Consistent marginals for the spin-3/2 XY chain with single-ion anisotropy

Each site n ∈ ℤ has a spin Sₙ of length 3/2 (ħ = 1), and

H = Σₙ [SˣₙSˣₙ₊₁ + 0.75 SʸₙSʸₙ₊₁ + 0.25 (Sᶻₙ)²].

Bound the ground-state energy per site, e, by requiring a cluster's density matrix to look translation invariant.

Gaps and percentages come from the printed, rounded numbers, unless stated otherwise.

On S₁S₂S₃, sharing each term equally among its copies gives

K = (1/2) (Sˣ₁Sˣ₂ + Sˣ₂Sˣ₃) + (3/8) (Sʸ₁Sʸ₂ + Sʸ₂Sʸ₃) + (1/12) [(Sᶻ₁)² + (Sᶻ₂)² + (Sᶻ₃)²],

whose translates add up to H. The sectors of K begin at −2.19333 for even parity of the number of steps down from all spins up and −2.19333 for odd. So e ≥ −2.1934 (bounds are verified and rounded outwards). Averaged over translations, the true state has the same reduced density matrix (marginal) on S₁S₂ and S₂S₃, and minimizing ⟨K⟩ under that condition raises the bound to −2.1764. To see what matters, each row below requires one more operator to have the same mean on all its copies in the cluster. Each was picked for its gain and simplicity, from up to 13 tried at that step. Any last rows that gained almost nothing are left out.

operator | copies' means in the previous optimal density matrix | e ≥ | part of the full gain so far | lost if only this row is dropped (from unrounded values)
(Sˣₙ)² | 2.117, 2.065, 2.117 | −2.1839 | 56% | 48%
(Sᶻₙ)² | 0.60, 0.69, 0.60 | −2.1782 | 89% | 2%
(Sᶻₙ)²(Sˣₙ₊₁)² | 1.335, 1.351 | −2.1778 | 92% | 3%
(Sˣₙ)²(Sᶻₙ₊₁)² | 1.353, 1.335 | −2.1772 | 95% | 3%

The multipliers of these conditions add terms that cancel between translates. Rounded, they give the certificate

K′ = 0.5 Sˣ₁Sˣ₂ + 0.5 Sˣ₂Sˣ₃ + 0.375 Sʸ₁Sʸ₂ + 0.375 Sʸ₂Sʸ₃ + 0.15 (Sᶻ₁)² − 0.05 (Sᶻ₂)² + 0.15 (Sᶻ₃)² + 0.15 (Sˣ₁)² − 0.3 (Sˣ₂)² + 0.15 (Sˣ₃)² − 0.05 (Sᶻ₁)²(Sˣ₂)² + 0.05 (Sᶻ₂)²(Sˣ₃)² + 0.05 (Sˣ₁)²(Sᶻ₂)² − 0.05 (Sˣ₂)²(Sᶻ₃)².

The sectors of K′ begin at −2.1779 for even parity and −2.1779 for odd. So e ≥ −2.1779. The last row's −2.1772 uses the multipliers before rounding, and the full −2.1764 uses all the conditions, in separate certificates.

Matrix-product states of bond dimension χ give e ≤ −2.145 (χ = 2) and −2.148 (χ = 4 to 32). The best product state found has −2.0700, so the correlation energy is about 0.0780. The table's three lower bounds impose no condition, equal means for the terms of H, and equal marginals. The gap from the third to −2.148 is given relative to the correlation energy.

cluster | states | no condition | terms of H | marginals | gap | time
S₁S₂ | 16 | −2.349 | −2.349 | −2.349 | 258% | 0.3 s
S₁S₂S₃ | 64 | −2.1934 | −2.190 | −2.1764 | 36% | 0.04 s
S₁…S₄ | 256 | −2.179 | −2.160 | −2.159 | 14% | 0.9 s

Hence −2.159 ≤ e ≤ −2.148. The lower bound comes from the marginals on S₁…S₄, by a separate certificate that is not printed. On S₁…S₄, operators outside H close 8% of the gap left at −2.160.

uncertified mean | optimum on 3 spins | on 4 | trial state
SˣₙSˣₙ₊₁ | −2.020 | −2.073 | −2.131
SʸₙSʸₙ₊₁ | −0.427 | −0.335 | −0.247
(Sᶻₙ)² | 0.657 | 0.663 | 0.672
(Sˣₙ)² | 2.087 | 2.128 | 2.168
(Sᶻₙ)²(Sˣₙ₊₁)² | 1.346 | 1.389 | 1.432
(Sˣₙ)²(Sᶻₙ₊₁)² | 1.346 | 1.389 | 1.432

The optimum has entropy 1.00 bits on S₁S₂S₃ but 1.40 on S₁S₂, a drop that no translation-invariant state can have. On S₁…S₄ the drop is 1.3 bits.

With coefficient g on O = (Sᶻₙ)², equal marginals within S₁S₂S₃ and freshly optimized trial states with χ ≤ 16 give:

g | e ≥ | e ≤ | product state | gap | ⟨O⟩ at the optimum | in the trial state
0.125 | −2.261 | −2.233 | −2.158 | 37% | 0.687 | 0.700
0.25 | −2.1764 | −2.148 | −2.0700 | 36% | 0.657 | 0.672
0.375 | −2.096 | −2.065 | −1.985 | 39% | 0.629 | 0.645
0.5 | −2.019 | −1.986 | −1.904 | 40% | 0.603 | 0.620
0.75 | −1.875 | −1.837 | −1.750 | 44% | 0.556 | 0.574